Extending a lower bound as orbitals are added: 5 electrons in 6 orbitals of BeAl at 2.85 Å

BeAl, with its nuclei 2.85 Å apart along z. We keep 5 electrons in 6 localized ROHF/cc-pVDZ orbitals of the doublet, and freeze the other 12. Filled in the mean field: 1 = s(Al), 2 = σ(Be–Al). Half filled: 3 = px(Al). Empty: 4 = py(Be), 5 = px(Be), 6 = pz(Be).

Let a_p and b_p remove an up and a down electron from orbital p, and E_pq = a_p†a_q + b_p†b_q. Then H = Σ h_pq E_pq + ½ Σ (pq|rs) (E_pq E_rs − δ_qr E_ps) is defined by these rounded integrals, with h_pq = h_qp and (pq|rs) = (qp|rs) = (rs|pq). Any others are set to zero. That can drop small repulsion integrals, apart from their mean field, which we add to h. With that and the rounding, this H is only a model of the active space. Energies are in millihartree.
h11 = −1364, h22 = −1228, h33 = −1092, h44 = −1030, h55 = −1019, h66 = −1034, h12 = −87, h16 = 14, h26 = −120, h35 = −4
(11|11) = 346, (11|22) = 189, (11|33) = 283, (11|44) = 169, (11|55) = 186, (11|66) = 185, (22|22) = 338, (22|33) = 192, (22|44) = 338, (22|55) = 322, (22|66) = 345, (33|33) = 267, (33|44) = 175, (33|55) = 193, (33|66) = 185, (44|44) = 370, (44|55) = 314, (44|66) = 337, (55|55) = 334, (55|66) = 321, (66|66) = 383
(12|12) = 9, (13|13) = 54, (15|15) = 9, (16|16) = 14, (23|23) = 10, (24|24) = 70, (25|25) = 61, (26|26) = 70, (34|34) = 2, (35|35) = 30, (36|36) = 4, (45|45) = 18, (46|46) = 20, (56|56) = 18
(11|12) = 9, (11|16) = −34, (11|26) = 35, (11|35) = −43, (22|12) = 12, (22|16) = 27, (22|26) = 19, (22|35) = 45, (33|12) = 11, (33|16) = −20, (33|26) = 32, (33|35) = −29, (44|12) = 6, (44|16) = 28, (44|26) = 9, (44|35) = 47, (55|12) = 5, (55|16) = 21, (55|26) = 8, (55|35) = 46, (66|12) = 9, (66|16) = 32, (66|35) = 45
(12|26) = 17, (13|15) = −20, (13|23) = 7, (13|25) = 10, (13|36) = −7, (13|56) = 9, (14|24) = −3, (14|46) = 3, (15|23) = −2, (15|25) = −6, (15|36) = 4, (16|26) = −3, (16|35) = 17, (23|25) = 21, (23|36) = 3, (23|56) = 3, (24|46) = 2, (25|36) = 4, (26|35) = −2, (34|45) = 5, (36|56) = 4

We have numbered the empty orbitals roughly in order of falling occupation, from a preliminary diagonalization of the whole active space. We begin with orbitals 1 to 5, dropping every term of H that has another, and then bring back orbital 6. H, E₀, the operators and the sums over orbitals always refer to the orbitals kept so far.

E₀ is the lowest energy of this finite-basis H for 5 electrons with total spin 1/2. ⟨H⟩ is linear in the moments γ_pq = ⟨E_pq⟩ and Γ(pq|rs) = ⟨E_pq E_rs⟩ − δ_qr γ_ps, the spin-free one- and two-electron reduced density matrices (RDMs). As H is real, we can take the state to be real, with γ_pq = γ_qp and Γ(pq|rs) = Γ(rs|pq) = Γ(qp|sr). Minimizing ⟨H⟩ over all values of the moments that meet a chosen set of necessary conditions is a semidefinite program, and gives a lower bound (the variational 2-RDM method, or bootstrap).

Our operators are the excitations E_pq, the triplet excitations M_pq = √6 b_p†a_q, the singlet pairs S_pq = b_q a_p + b_p a_q, the triplet pairs T_pq = √6 a_q a_p, the hole pairs S† and T†, and c_p = √2 a_p and c†. The square roots only clear fractions. Averaging a state over all directions of its spin leaves γ and Γ unchanged, so we always do so, for trial states too. Then γ and Γ determine the averages of our operators' products. Normal ordering gives
⟨E_pq†E_rs⟩ = δ_pr γ_qs + Γ(qp|rs)
⟨M_pq†M_rs⟩ = 3δ_pr γ_qs − Γ(qp|rs) − 2Γ(qs|rp)
⟨S_pq†S_rs⟩ = Γ(pr|qs) + Γ(ps|qr)

The N-representability conditions that we impose are:
- Sum rules, two for the number of electrons and one for the total spin: Σ γ_pp = 5, Σ_r Γ(pq|rr) = 4γ_pq and Σ Γ(pq|qp) = −4.
- Box bounds: 0 ≤ γ_pp ≤ 2, 0 ≤ Γ(pp|qq) ≤ 4, and any other γ is within ±1 and Γ within ±2.
- ⟨A†A⟩ ≥ 0 for each single operator A above.
- The square O†O has ⟨O†O⟩ ≥ 0 for every real combination O of the operators in a chosen basis, so that their moment matrix ⟨A†B⟩ is positive semidefinite. It has a block for each type of operator, and the constant 1 counts as type E. Complete blocks give the P (S, T), Q (S†, T†) and G (E, M) conditions.

This H is small enough to diagonalize, so we do that first. To make a trial state, we take the main kets of the exact lowest state, and optimize and round their amplitudes. This trial state, which we don't normalize, gives an upper bound. In its kets, pq creates the singlet pair a_p†b_q† + a_q†b_p†, pp creates a_p†b_p†, and a lone p creates a_p†.
ψ = 100|11 22 3⟩ − 19|11 44 3⟩ − 15|11 55 3⟩ + 7|11 33 5⟩ − 3|22 33 5⟩ − 2|12 44 3⟩ − 2|12 55 3⟩ + 2|25 33 1⟩
Its energy is U ≈ −3993.531, and its correlation energy, counted from its first ket, is 26. The orbitals hold 2.00, 1.88, 1.01, 0.07 and 0.05 electrons, each rounded separately. By the gap we mean U minus the lower bound, and by a gain or loss a rise or fall of the lower bound. We also solve with complete blocks beforehand, and use that bound and E₀ to judge our progress and decide when to stop.

We start with the operators that act only within orbitals {1, 3}, {2, 4} or {5}:
Complete blocks: c, c†
Block E: 1, E11, E13, E22, E24, E31, E33, E42, E44, E55
Block M: M11, M13, M22, M24, M31, M33, M42, M44, M55
Block S: S11, S13, S22, S24, S33, S44, S55
Block S†: S11†, S13†, S22†, S24†, S33†, S44†, S55†
Block T: T13, T24
Block T†: T13†, T24†
The bound is then −5460.

At each step we look for single operators or small groups that would rule out the current minimizer, and shortlist them, mainly by cheap estimates that use ψ. We try each candidate by solving again, and keep the one that raises the bound most per operator. Those that we show or work through are picked afterwards: the winner, and a sample that favours large gains and violations. Choices are made before rounding, and ties or very near ties are broken arbitrarily. Gains, losses and computed bounds follow from the rounded gaps, so a very small gain or loss shows as zero. Moments, matrix entries, weights and other diagnostics are each rounded from unrounded values, so they can disagree in the last digits, or show as zero when small. Numbers are computed in floating point unless they are called proved. Proved bounds are rounded outwards, and the windows between them come from the printed numbers, as do percentages. By the minimizer we mean the optimal moments, taken near their analytic centre if they aren't unique.

The dual solution is a certificate: it writes ⟨H⟩ as the bound plus nonnegative terms, such as weighted squares. A term's slack is its value in ψ, so the slacks add up to the gap and show where the bound, or ψ, falls short. In a tight certificate, an operator's square can therefore have a large weight only if the operator nearly annihilates ψ. A certificate's split into squares isn't unique, so squares that we quote in different places can come from different splits.

Step 1. The gap is 1466. We try 47 candidates, and show 13.
Slack in each block or other part of the certificate, leaving out any that rounds to zero: box bounds 1425, single operators 1, E 1, M 1, S 3, S† 5, c 28, c† 2.
Terms with most slack, taking at most one from each block: 110(2 − Γ(11|35)) has 218; 82(2 − Γ(33|35)) has 163.
(a) The minimizer has Γ(22|35) = −2 (0.00 in ψ; coefficient 90 in ⟨H⟩, counting every term with this moment), Γ(11|35) = 2 (0.02 in ψ; coefficient −86 in ⟨H⟩), γ11 = 1.95, γ22 = 1.73, γ55 = 0.26, Γ(11|11) = 1.91, Γ(11|22) = 3.39, Γ(22|22) = 1.70 and Γ(35|53) = −0.25. For O = E35 − 0.7 E11 + 0.7 E22,
⟨O†O⟩ = [γ55 + Γ(35|53)] + 0.49[γ11 + Γ(11|11)] + 0.49[γ22 + Γ(22|22)] − 1.4Γ(11|35) + 1.4Γ(22|35) − 0.98Γ(11|22) = 0.01 + 1.89 + 1.68 − 2.80 − 2.80 − 3.32 = −5.34, against 0.11 in ψ.
Adding E35 would constrain Γ(11|35), Γ(33|35), Γ(35|44), Γ(35|55) and Γ(22|35), whose box-bound terms have slack 218 + 163 + 140 + 137 + 132 = 790. It gains 799.
(b) The minimizer has Γ(35|55) = −2 (0.01 in ψ; coefficient 92 in ⟨H⟩), γ33 = 0.95, γ35 = −0.5 and Γ(55|55) = 0.17. For O = E55 + 0.9 E53,
⟨O†O⟩ = [γ55 + Γ(55|55)] + 0.81[γ33 + Γ(35|53)] + 1.8[γ35 + Γ(35|55)] = 0.43 + 0.57 − 4.50 = −3.50, against 0.92 in ψ.
Adding E53 would constrain Γ(11|35), Γ(33|35), Γ(35|44), Γ(35|55) and Γ(22|35), whose box-bound terms have slack 218 + 163 + 140 + 137 + 132 = 790. It gains 697.
(c) The minimizer has Γ(33|35) = 2 (0.01 in ψ; coefficient −58 in ⟨H⟩), Γ(33|33) = 0.00 and Γ(33|55) = 0.25. For O = M35 + 0.7 M33 − 0.7 M55,
⟨O†O⟩ = [3γ55 − 2Γ(33|55) − Γ(35|53)] + 0.49[3γ33 − 3Γ(33|33)] + 0.49[3γ55 − 3Γ(55|55)] + 1.4[3γ35 − 3Γ(33|35)] + 4.2Γ(35|55) + 0.98[Γ(33|55) + 2Γ(35|53)] = 0.53 + 1.40 + 0.13 − 10.50 − 8.40 − 0.25 = −17.09, against 1.6 in ψ.
Adding M35 would constrain Γ(11|35), Γ(33|35), Γ(35|44), Γ(35|55) and 4 more, whose box-bound terms have slack 218 + 163 + 140 + 137 + 316 = 974. It gains 577.
Gains from other candidates: E15 → 125; E32 → 40; M12 → 105; M51 → 153; S12 → 63; S23 → 17; S35 → 463; S25† → 0; S35† → 478; T15† → 135.
We keep E35, which moves an electron from px(Be) to px(Al). Since E35 takes an electron from the nearly empty px(Be), it nearly annihilates ψ, and its square averages to only 0.022 there. The new certificate has E35 in the square of E44 + 0.99 E55 + 0.79 E35 − 0.18 E11 − 1.64 + …, with weight 96, and its cross terms with E35 supply −28 of the coefficient −86 of Γ(11|35) in ⟨H⟩.

Step 2. The gap is 667. We try 47 candidates, and show 9.
(a) The minimizer has Γ(23|52) = −2 (0.00 in ψ; coefficient 42 in ⟨H⟩), γ22 = 1.70, γ55 = 0.65, Γ(22|22) = 1.67, Γ(22|35) = −1.16, Γ(33|55) = 0.28 and Γ(35|53) = 0.28. For O = M22 − 0.9 M35,
⟨O†O⟩ = [3γ22 − 3Γ(22|22)] + 0.81[3γ55 − 2Γ(33|55) − Γ(35|53)] + 1.8[Γ(22|35) + 2Γ(23|52)] = 0.09 + 0.90 − 9.29 = −8.30, against 0.06 in ψ.
Adding M35 would constrain Γ(23|52), Γ(13|51) and Γ(34|45), whose box-bound terms have slack 84 + 80 + 20 = 184. It gains 193.
(b) The minimizer has γ33 = 0.58. For O = M22 − 0.9 M53,
⟨O†O⟩ = [3γ22 − 3Γ(22|22)] + 0.81[3γ33 − 2Γ(33|55) − Γ(35|53)] + 1.8[Γ(22|35) + 2Γ(23|52)] = 0.09 + 0.73 − 9.29 = −8.47, against 2.4 in ψ.
Adding M53 would constrain Γ(23|52), Γ(13|51) and Γ(34|45), whose box-bound terms have slack 84 + 80 + 20 = 184. It gains 167.
(c) The minimizer has Γ(12|22) = −2 (0.00 in ψ; coefficient 24 in ⟨H⟩), γ11 = 1.89, γ12 = 0.18, Γ(11|22) = 3.32 and Γ(12|21) = −1.67. For O = M21 − M22,
⟨O†O⟩ = [3γ11 − 2Γ(11|22) − Γ(12|21)] + [3γ22 − 3Γ(22|22)] − 2[3γ12 − 3Γ(12|22)] = 0.70 + 0.09 − 13.08 = −12.29, against 0.3 in ψ.
Adding M21 would constrain Γ(13|32), Γ(15|52), Γ(12|55), Γ(14|42) and 3 more, whose box-bound terms have slack 28 + 24 + 16 + 12 + 32 = 112. It gains 94.
Gains from other candidates: E53 → 18; M12 → 98; S25 → 0; S35 → 171; S35† → 189; T23† → 1.
We keep M35, which moves an electron from px(Be) to px(Al) and flips its spin. Since M35 takes an electron from the nearly empty px(Be), it nearly annihilates ψ, and its square averages to only 0.066 there. The new certificate has M35 in the square of M35 − 0.73 M22 + 0.7 M11 − 0.49 M55 + …, with weight 14, and its cross terms with M35 supply all of the coefficient 42 of Γ(23|52) in ⟨H⟩.

In tables, O combines the new operators, and perhaps some already in the basis, so that its square has a negative average at the minimizer.

Steps 3 to 14, showing only what we keep:
step | gap | add | O | ⟨O†O⟩ | in ψ | gain
3 | 474 | S35† | S11† − 0.9 S35† | −6.3 | 0.69 | 182
4 | 292.0 | M12 | M12 − 0.7 M22 + 0.7 M55 | −17 | <0.1 | 122.5
5 | 169.5 | S12† | S12† + 0.9 S33† | −6.7 | <0.01 | 67.8
6 | 101.7 | E25 | E25 + 0.8 E31 | −2.5 | 0.62 | 59.9
7 | 41.8 | S15† | S13† − 0.8 S15† | −0.38 | 0.003 | 7.5
8 | 34.3 | S35 | S33 − 0.8 S35 | −0.45 | 0.012 | 5.7
9 | 28.55 | E52 | E13 + 0.7 E25 + 0.4 E52 | −0.19 | 0.15 | 4.43
10 | 24.12 | M21 | M21 + M35 | −7.1 | 0.42 | 4.30
11 | 19.82 | S25† | S15† + S25† | −2.0 | 0.06 | 5.77
12 | 14.05 | E23 | E23 + 0.9 E13 | −0.33 | 0.058 | 2.59
13 | 11.46 | T23† | T13† + 0.8 T23† | −0.67 | 0.079 | 2.54
14 | 8.92 | E15 | E15 − 0.9 E23 | −0.25 | 0.057 | 1.34

With 14 operators added, the gap is 7.58. We stop here to keep the program small. We try removing each operator in turn, and drop 22 that add little. We keep these, with a gap of 7.59:
Block E: 1, E13, E15, E22, E23, E24, E25, E31, E35, E42, E44, E52, E55
Block M: M11, M12, M21, M22, M33, M35, M44, M55
Block S: S11, S22, S33, S35, S44, S55
Block S†: all but S14†, S23†, S24†, S34† and S45†
Block T†: T13†, T23†

The sum-of-squares certificate for the conditions that we chose, rounded to rational numbers and verified in exact arithmetic, proves E₀ ≥ −4001.12.

With the trial state, we have proved −4001.12 ≤ E₀ ≤ −3993.53, a window of 7.59, or 29% of ψ's correlation energy. Our earlier diagonalization gave E₀ ≈ −3993.85, so the lower bound is off by 7.27 and the upper by 0.32.

Now bring back orbital 6, pz(Be). That can lower E₀, so the last lower bound need not hold.

As before, we first diagonalize H, solve with complete blocks, and make a trial state:
ψ = 50|11 22 3⟩ − 9|11 44 3⟩ − 8|11 66 3⟩ − 7|11 55 3⟩ + 3|11 33 5⟩ − 2|22 33 5⟩ + |11 36 2⟩ − |12 44 3⟩ − |12 55 3⟩ − |12 66 3⟩ − |16 22 5⟩ − |22 36 1⟩ − |22 66 3⟩ + |25 33 1⟩
Its energy is U ≈ −4003.532, and its correlation energy, counted from its first ket, is 36. The orbitals hold 1.99, 1.85, 1.00, 0.06, 0.04 and 0.05 electrons, each rounded separately.

With the basis that we have, the bound is −6074.

No operator in the basis acts on the new orbital yet. So for as long as box bounds account for over 30% of the gap, we try whole classes of operators that do, and keep the class that gains most per operator if it closes at least a fifth of the gap. The gap is 2070.
Slack by part: box bounds 2032, single operators 3, E 12, M 7, S 2, S† 13, T† 1.
Terms with most slack: 78(2 − Γ(11|16)) has 154; 70(2 + Γ(26|26)) has 119; 55(2 + Γ(35|66)) has 111.
The off-diagonal moments that lower the minimizer's energy most, relative to ψ, are γ26 = 1 (−0.02 in ψ; coefficient −240 in ⟨H⟩), Γ(35|66) = −2 (0.00 in ψ; coefficient 90 in ⟨H⟩) and Γ(11|35) = 2 (0.01 in ψ; coefficient −86 in ⟨H⟩).
add | gain
E16, E26, E36, E46, E56 | 826
E16, E26, E36, E46, E56, E61, E62, E63, E64, E65, E66 | 1795
E61, E62, E63, E64, E65 | 709
M16, M26, M36, M46, M56 | 823
M16, M26, M36, M46, M56, M61, M62, M63, M64, M65, M66 | 1290
M61, M62, M63, M64, M65 | 447
S16, S26, S36, S46, S56, S66 | 870
S16†, S26†, S36†, S46†, S56†, S66† | 1088
T16, T26, T36, T46, T56 | 9
T16†, T26†, T36†, T46†, T56† | 218
We keep S16†, S26†, S36†, S46†, S56† and S66†.

The gap is 982.
Terms with most slack: 56(2 + Γ(13|36)) has 114; 55(2 + Γ(35|66)) has 110.
Off the diagonal, the energy is lowered most by γ26 = 1 (−0.02 in ψ; coefficient −240 in ⟨H⟩), Γ(35|66) = −2 (0.00 in ψ; coefficient 90 in ⟨H⟩) and Γ(11|35) = 1.80 (0.01 in ψ; coefficient −86 in ⟨H⟩).
add | gain
E16, E26, E36, E46, E56 | 548
E16, E26, E36, E46, E56, E61, E62, E63, E64, E65, E66 | 925
E61, E62, E63, E64, E65 | 469
M16, M26, M36, M46, M56 | 401
M16, M26, M36, M46, M56, M61, M62, M63, M64, M65, M66 | 526
M61, M62, M63, M64, M65 | 222
S16, S26, S36, S46, S56, S66 | 204
T16, T26, T36, T46, T56 | 99
T16†, T26†, T36†, T46†, T56† | 228
We keep E16, E26, E36, E46 and E56.

If a square averages to −v at the minimizer, forcing it up to zero should raise the bound by about kv²/2, where k is its stiffness. A new operator often gains more than that, since it allows other squares too. One extra solve gives the stiffness of every square: 1/k = gᵀ(∇²Φ)⁻¹g, where g is the gradient of that average with respect to the independent moments, and Φ = −μ Σ log det is the interior-point solver's barrier, summed over the blocks and scalar inequalities, at the central path's point with μ = gap/200. These estimates can be a poor guide, so we leave them out at steps where box bounds account for much of the gap.

Step 1. The gap is 434. We try 29 candidates, and show 8.
Slack by part: box bounds 100, single operators 41, E 77, M 11, S 4, S† 201.
(a) The minimizer has Γ(35|66) = −2 (0.00 in ψ; coefficient 90 in ⟨H⟩), γ55 = 0.63, γ66 = 0.41, Γ(35|53) = −0.51 and Γ(66|66) = 0.23. For O = E35 + 0.9 E66,
⟨O†O⟩ = [γ55 + Γ(35|53)] + 0.81[γ66 + Γ(66|66)] + 1.8Γ(35|66) = 0.12 + 0.52 − 3.60 = −2.96, against 0.10 in ψ.
Adding E66 would give the enlarged matrix the lowest eigenvalue −2.3, whose eigenvector's square has stiffness 71, which suggests a gain of 188. It gains 277.
(b) The minimizer has Γ(23|36) = −2 (−0.02 in ψ; coefficient 6 in ⟨H⟩) and Γ(12|62) = 0.53 (0.00 in ψ; coefficient 34 in ⟨H⟩). For A = M26, B = M33 and C = M12,
⟨A†A⟩ = 3γ66 − 2Γ(22|66) − Γ(26|62) = 1.03
⟨A†B⟩ = −2Γ(23|36) − Γ(26|33) = 2.60, ⟨B†B⟩ = 3γ33 − 3Γ(33|33) = 2.65
⟨A†C⟩ = −3Γ(12|62) = −1.60, ⟨B†C⟩ = −Γ(12|33) − 2Γ(13|32) = 0.59, ⟨C†C⟩ = 3γ22 − 2Γ(11|22) − Γ(12|21) = 1.50
So O = A − 0.7B + 0.6C has ⟨O†O⟩ = −3.2, against 1.5 in ψ.
Adding M26 would give eigenvalue −3.1 and stiffness 7.8, so we expect 37. It gains 35.
Gains from other candidates: E53 and E66 → 342; M16 → 39; S16 → 7; S16, S26 and S66 → 135; T13, T15 and T56 → 96; T15† → 136.
We keep E66, which counts the electrons in pz(Be). The new certificate has E66 in the square of E66 + 0.93 E44 + 0.82 E22 − 1.78 + …, with weight 103.

Step 2. The gap is 156.5. We try 29 candidates.
Slack by part: box bounds 95, single operators 3, E 19, M 6, S 1, S† 33.
Terms with most slack: 26(2 + Γ(16|35)) has 51; the square of S22† + 0.53 S66† − 0.32 S12† + 0.31 S44† + … with weight 29 has 23; 6.0(2 + Γ(14|46)) has 12.
Off the diagonal, the energy is lowered most by Γ(11|26) = −1.82 (−0.03 in ψ; coefficient 70 in ⟨H⟩), Γ(16|35) = −2 (−0.04 in ψ; coefficient 34 in ⟨H⟩), γ26 = 0.14 (−0.02 in ψ; coefficient −240 in ⟨H⟩) and γ12 = 0.21 (0.02 in ψ; coefficient −174 in ⟨H⟩).
As a check, we then solve for each operator not yet in block E, with these gains: E11 → 17.5; E12 → 16.1; E14 → 1.4; E21 → 10.7; E32 → 14.5; E33 → 17.5; E34 → 0.0; E41 → 12.9; E43 → 0.0; E45 → 0.0; E51 → 31.9; E53 → 64.5; E54 → 0.0; E61 → 55.0; E62 → 16.9; E63 → 44.6; E64 → 0.9; E65 → 4.8.
The best of these is also the best of our candidates. We keep E53, which moves an electron from px(Al) to px(Be).

Step 3. The gap is 92.0. We try 29 candidates, and show 7.
Terms with most slack: the square of S22† + 0.46 S66† + 0.31 S44† − 0.3 S12† + … with weight 34 has 20; 6.0(2 + Γ(14|46)) has 12.
add | O | ⟨O†O⟩ | in ψ | gain
E62 | E26 − 0.5 E66 + 0.4 E62 | −0.27 | 0.13 | 5.5
E63 | E23 + 0.8 E63 | −2.2 | 0.67 | 13.7
M16 | M16 − 0.9 M44 | −6.9 | 0.01 | 33.9
M26 | M11 + M26 | −3.8 | 0.16 | 25.9
S14, S46 | S14 + S46 | −4.1 | 0.06 | 12.8
S26 | S26 − 0.9 S44 − 0.2 S22 | −0.35 | 0.013 | 1.6
T36† | T23† + 0.7 T36† | −3.1 | 1.6 | 17.6
We keep M16, which moves an electron from pz(Be) to s(Al) and flips its spin.

Step 4. The gap is 58.1. We try 29 candidates, and show 10.
Terms with most slack: the square of S22† + 0.41 S66† + 0.29 S44† + 0.27 S55† + … with weight 40 has 18; 6.0(2 + Γ(23|36)) has 12.
(a) The minimizer has Γ(12|66) = 0.26 (0.01 in ψ; coefficient 18 in ⟨H⟩), Γ(12|44) = −0.22 (0.01 in ψ; coefficient 12 in ⟨H⟩), γ22 = 1.64 (1.85 in ψ), γ44 = 0.19, γ66 = 0.08, Γ(12|21) = −1.53, Γ(44|44) = 0.04, Γ(44|66) = 0 and Γ(66|66) = 0.07. For O = E12 − 0.7 E66 + 0.5 E44,
⟨O†O⟩ = [γ22 + Γ(12|21)] + 0.49[γ66 + Γ(66|66)] + 0.25[γ44 + Γ(44|44)] − 1.4Γ(12|66) + Γ(12|44) − 0.7Γ(44|66) = 0.11 + 0.07 + 0.06 − 0.36 − 0.22 + 0.00 = −0.34, against 0.083 in ψ.
Adding E12 would give eigenvalue −0.29 and stiffness 11, so we expect 0.5. It gains 2.0.
(b) The minimizer has Γ(46|46) = −0.68 (0.05 in ψ; coefficient 20 in ⟨H⟩). For O = S44 + S66,
⟨O†O⟩ = 2Γ(44|44) + 2Γ(66|66) + 4Γ(46|46) = 0.08 + 0.14 − 2.72 = −2.50, against 0.44 in ψ.
Adding S66 would give eigenvalue −2.1 and stiffness 4.0, so we expect 8.8. It gains 11.6.
(c) The minimizer has Γ(23|36) = −2 (−0.02 in ψ; coefficient 6 in ⟨H⟩), γ33 = 0.99, Γ(22|66) = 0, Γ(26|33) = −0.04, Γ(26|62) = 0 and Γ(33|33) = 0.15. For O = M26 − 0.8 M33,
⟨O†O⟩ = [3γ66 − 2Γ(22|66) − Γ(26|62)] + 0.64[3γ33 − 3Γ(33|33)] + 1.6[2Γ(23|36) + Γ(26|33)] = 0.24 + 1.61 − 6.46 = −4.61, against 1.9 in ψ.
Adding M26 would give eigenvalue −3.0 and stiffness 16, so we expect 72, except that a gain can't exceed the gap. It gains 14.8.
Gains from other candidates: E14 → 0.7; E32 → 14.7; E51 → 1.3; E63 → 13.0; E65 → 4.1; S12 → 0.6; S23† → 13.2.
We keep M26, which moves an electron from pz(Be) to σ(Be–Al) and flips its spin. The new certificate has M26 in the square of M26 − 0.47 M12 − 0.29 M22 − 0.21 M33 + …, with weight 7.2, and its cross terms with M26 supply all of the coefficient 6 of Γ(23|36) in ⟨H⟩.

Steps 5 to 14, showing only what we keep:
step | gap | add | O | ⟨O†O⟩ | in ψ | gain
5 | 43.3 | S66 | S44 + S66 | −2.9 | 0.44 | 12.9
6 | 30.4 | E62 | E26 + 0.3 E62 | −0.10 | 0.038 | 7.4
7 | 23.00 | E32 | E36 + 0.4 E32 + 0.2 E52 | −0.19 | 0.22 | 2.61
8 | 20.39 | M66 | M66 − 0.9 M16 | −0.28 | 0.007 | 2.94
9 | 17.45 | S12 | S44 + 0.9 S55 − 0.4 S12 + 0.4 S22 | −0.24 | 0.23 | 2.52
10 | 14.93 | E63 | E25 + 0.9 E23 + 0.4 E63 | −0.12 | 0.26 | 1.35
11 | 13.58 | E61 | E16 + 0.2 E55 + 0.18 E53 + 0.16 E44 − 0.1 E35 + 0.03 E61 | −0.00078 | 0.029 | 1.20
12 | 12.38 | E65 | E13 + 0.8 E65 + 0.7 E23 | −0.076 | 0.059 | 0.74
13 | 11.64 | E21 | E26 + 0.4 E21 − 0.3 E55 + 0.2 E62 | −0.021 | 0.035 | 0.62
14 | 11.02 | E51 | E25 + 0.17 E52 + 0.1 E31 + 0.1 E32 − 0.05 E51 | −0.0038 | 0.010 | 0.56

With 25 operators added, the gap is 10.46. We stop here, and accept this gap against the 6.11 that complete blocks would leave. We try removing each operator in turn, and drop E46, S25†, S46†, T13† and T23†, which add little. The gap is then 10.61.

The sum-of-squares certificate for the conditions that we chose, rounded to rational numbers and verified in exact arithmetic, proves E₀ ≥ −4014.15. These are some of its main squares:
weight | operator | slack
97 | E22 + 0.97 E66 + 0.95 E44 − 2.09 + … | 2.0
74 | E25 + 0.33 E23 + 0.19 E52 + 0.11 E13 + … | 1.3
39 | S44 + 0.24 S22 + 0.12 S66 + 0.11 S55 + … | 0.1
28 | S66 + 0.37 S55 + 0.24 S22 + 0.21 S35 + … | 0.1
17 | S22† + 0.53 S12† + 0.48 S16† + 0.33 S26† + … | 0.8
To see why E25 and E52 go together, note that E25|11 55 3⟩ = E52|11 22 3⟩. These kets have amplitudes −7 and 50 in ψ, so they cancel in E25 + 0.14 E52. Its square averages to 0.0057 in ψ, against 0.042 for E25 alone.
Note that S44|11 44 3⟩ = S22|11 22 3⟩. These kets have amplitudes −9 and 50 in ψ, so they cancel in S44 + 0.18 S22. Its square averages to 0.0034 in ψ, against 0.12 for S44 alone.
Note that S66|11 66 3⟩ = S22|11 22 3⟩. These kets have amplitudes −8 and 50 in ψ, so they cancel in S66 + 0.16 S22. Its square averages to 0.0047 in ψ, against 0.10 for S66 alone.

With the trial state, we have proved −4014.15 ≤ E₀ ≤ −4003.53, a window of 10.62, or 30% of ψ's correlation energy. Our earlier diagonalization gave E₀ ≈ −4004.27, so the lower bound is off by 9.88 and the upper by 0.74.

Here is a summary, with the gaps that complete blocks would leave, alone and with the T1 and T2 conditions (⟨O†O + OO†⟩ ≥ 0 for every cubic O):
orbitals | operators kept | gap | with P, Q and G | with T1 and T2 too
5 | 39 | 7.59 | 2.258 | 0.429
6 | 59 | 10.61 | 6.11 | 1.320